Eleven spin-polarized electrons in a two-dimensional parabolic dot

N = 11 spin-polarized electrons have H = Σ½(pᵢ² + rᵢ²) + ΣV(rᵢⱼ) on ℝ², in oscillator units, with V = 1/r for each of 55 pair distances r. The ratio of the oscillator length to the effective Bohr radius is thus 1. E is the ground-state energy.

Bounds are rounded outwards (lower ones down, upper ones up). Gaps come from the printed numbers.

Filling shells gives 1 × 1 + 2 × 2 + 3 × 3 + 4 × 4 + 1 × 5 = 35 for V = 0, of which 34 is internal. Keeping fractions x of the internal kinetic energy and y of the trap leaves 34√(xy).

Tangent: convexity in r² gives 1/r ≥ 3/(2 × 3) − r²/(2 × 3³). Over 55 pairs that uses 11 × 1/3³ = 0.40741 of the trap, so E ≥ 1 + 34√0.59259 + 82.5/3, at least 54.67.

Pairs: give them 0.05 of the kinetic energy and 0.45 of the trap, as 0.1p²/11 + 0.45r²/22 + 1/r each. Its levels are certified to be at least 0.5415 in odd states. So E ≥ 1 + 34√(0.95 × 0.55) + 55 × 0.5415 ≥ 55.35. Giving them everything, as Hall and Post do, yields 48.80.

Onsager: centre a countercharge 11 on the centre of mass, ρ = 0, with surface density ∝ √(4² − ρ²). In the plane its potential is at least 8.25π(1 − ρ²/32)/4, and its self-energy is 36.3π/4. Spreading each electron on a sphere of radius 4/√33 costs at most √33/4. As field energy is positive, ΣV + 0.40497 × ½Σρᵢ² ≥ 1 × (42.765 − 15.798) up to rounding, so E ≥ 1 + 34√0.59503 + 26.967, at least 54.19.

From above, average the C(5, 1) determinants of least quanta at internal frequency Ω. By relative quanta q, with 1/r in units of √(πΩ/2):
q | pairs | ⟨1/r⟩ | product
1 | 421/16 | 1/2 | 13.156
3 | 79/4 | 3/8 | 7.406
5 | 129/16 | 5/16 | 2.520
7 | 7/8 | 35/128 | 0.239
The sum is 23.321, so the energy is 1 + 17(Ω + 1/Ω) + 29.229√Ω, and Ω = 0.7 gives E ≤ 61.65.

Relative to the shift 61.65 − 35, the gaps are 26% for the tangent, 24% for pairs and 28% for Onsager, so 55.35 ≤ E ≤ 61.65.

For other N:
N | free | tangent point | tangent bound | radius | Onsager | Ω | upper
5 | 11 | 2.45 | 15.24 | 3.6 | 14.08 | 0.77 | 16.50
10 | 30 | 2.9 | 46.55 | 3.9 | 45.72 | 0.71 | 52.22
12 | 40 | 3.05 | 63.08 | 4.05 | 63.04 | 0.7 | 71.44
22 | 98 | 3.6 | 167.76 | 4.65 | 177.22 | 0.64 | 195.84